7 + 3 unequal charges on the sphere S² with the Yukawa repulsion exp(−2r)/r

10 classical particles lie on the unit sphere in ℝ³: 7 of kind A with charge q = 1 and 3 of kind B with charge q = 3. A pair at chord distance r has the energy qq′ times exp(−2r)/r. Enclose the lowest total energy E₀.

Bounds are rounded outwards (lower ones down, upper ones up). Unless stated otherwise, gaps come from the printed bounds.

Write exp(−2r)/r as f(t), with t = x·y = 1 − r²/2. The zonal polynomials of S² are P₁ = t, P₂ = (3t² − 1)/2, P₃ = (5t³ − 3t)/2, P₄ = (35t⁴ − 30t² + 3)/8, … By the addition theorem, Σ_ij z_i z_j P_k(t_ij) ≥ 0 for any weights z.

First take z = q. Then any h = Σ c_k P_k ≤ f with c₁, c₂, … ≥ 0 gives E₀ ≥ [256c₀ − 34h(1)]/2, as Σq = 16 and Σq² = 34. That is the Delsarte–Yudin problem for M = 128/17 ≈ 7.529 equal particles. If their low multipoles vanished, a particle's partners would have Σ t^j = M⟨t^j⟩ − 1, with the uniform average ⟨t^j⟩, that is −1, 1.5098, −1, 0.5059, … The best h of degree m touches f at the nodes t of their Gauss or Radau rule, with weights w, and proves 17 Σ w f. The table uses the unrounded t and w.
m | t (w) | f(t) | lower bound
1 | −0.153 (6.53) | 0.03158 | 3.50
2 | −1 (1.47), 0.092 (5.06) | 0.009158, 0.05013 | 4.542
3 | −0.757 (2.37), 0.191 (4.16) | 0.01255, 0.06171 | 4.871

A single h touches f at the same t for all pairs, whatever their charges. Instead give pairs of the kinds a and b their own h_ab = c_ab + Σ G_k[a, b] P_k ≤ f. If the matrices G_k are positive semidefinite, each multipole term T_k = ½ Σ_ij q_i q_j G_k[a_i, a_j] P_k(t_ij) is nonnegative, and E is a constant plus Σ_pairs qq′(f − h_ab) + Σ T_k. A certificate of degree 4, checked in interval arithmetic, is
h_AA = 0.10361 + 0.1917 P₁ + 0.1558 P₂ + 0.0849 P₃ + 0.0263 P₄
h_AB = 0.08152 + 0.1325 P₁ + 0.0849 P₂ + 0.0298 P₃ + 0.0022 P₄
h_BB = 0.06465 + 0.0916 P₁ + 0.0463 P₂ + 0.0105 P₃ + 0.0002 P₄
The G_k pass an exact positivity test, with determinants 3.5×10⁻⁶, 5.5×10⁻⁶, 3.4×10⁻⁶, 4.2×10⁻⁷. The constant is qq′c_ab for each pair, less ½q² Σ_k G_k[a, a] for each particle:
E₀ ≥ 21 × 0.10361 + 63 × 0.08152 + 27 × 0.06465 − 3.5 × 0.4587 − 13.5 × 0.1486 = 5.44557.

Semidefinite programs give the best certificates. The middle columns are the dual optimum's nearest shell with at least 0.05 partners, as t (partners), and are uncertified.
degree | A around A | A around B | B around B | lower bound | seconds
1 | −0.012 (6) | −0.14 (7) | −0.278 (2) | 3.58 | 0.05
2 | 0.299 (5.09) | 0.111 (4.77) | −0.114 (2) | 4.770 | 0.08
4 | 0.517 (2.88) | 0.249 (4.25) | −0.086 (1.53) | 5.4497 | 0.1
5 | 0.509 (2.41) | 0.27 (4.76) | −0.018 (0.76) | 5.4803 | 0.1
9 | 0.508 (2.42) | 0.27 (4.76) | −0.017 (0.76) | 5.4803 | 0.3
16 | 0.509 (2.41) | 0.27 (4.76) | −0.018 (0.76) | 5.4803 | 0.6

The best of 800 numerical descents (point group C3v) has its nearest pairs in these ranges (up to four in a row).
pairs | t (partners) | energy of all such pairs
A around A | 0.6 to 0.54 (2.57), 0.25 (0.86), 0.03 (0.86), −0.41 (0.86) | 1.9180
A around B | 0.3 to 0.24 (3), −0.59 (1), −0.68 (2), −0.93 (1) | 2.4499
B around B | 0.02 (2) | 1.1704
So 5.4803 ≤ E₀ ≤ 5.5383. Relative to the upper bound, the gap is 12% with a single h of degree 3, and with matrices 35% at degree 1, 14% at 2, 1.6% at 4, 1.0% at 5, 1.0% at 9 and 1.0% at 16.

From unrounded values, the last gap comes from f − h on AA pairs (50%), f − h on AB pairs (19%), T₅ (10%), T₁ (9%) and other terms, each no larger (12% in all). In the degree-16 certificate, the top eigenvectors of G₁, G₂, …, times the charges, weight a B 2.03, 1.57, 0.96, 0.14, −1.14 times as much as an A, against the charge ratio 3.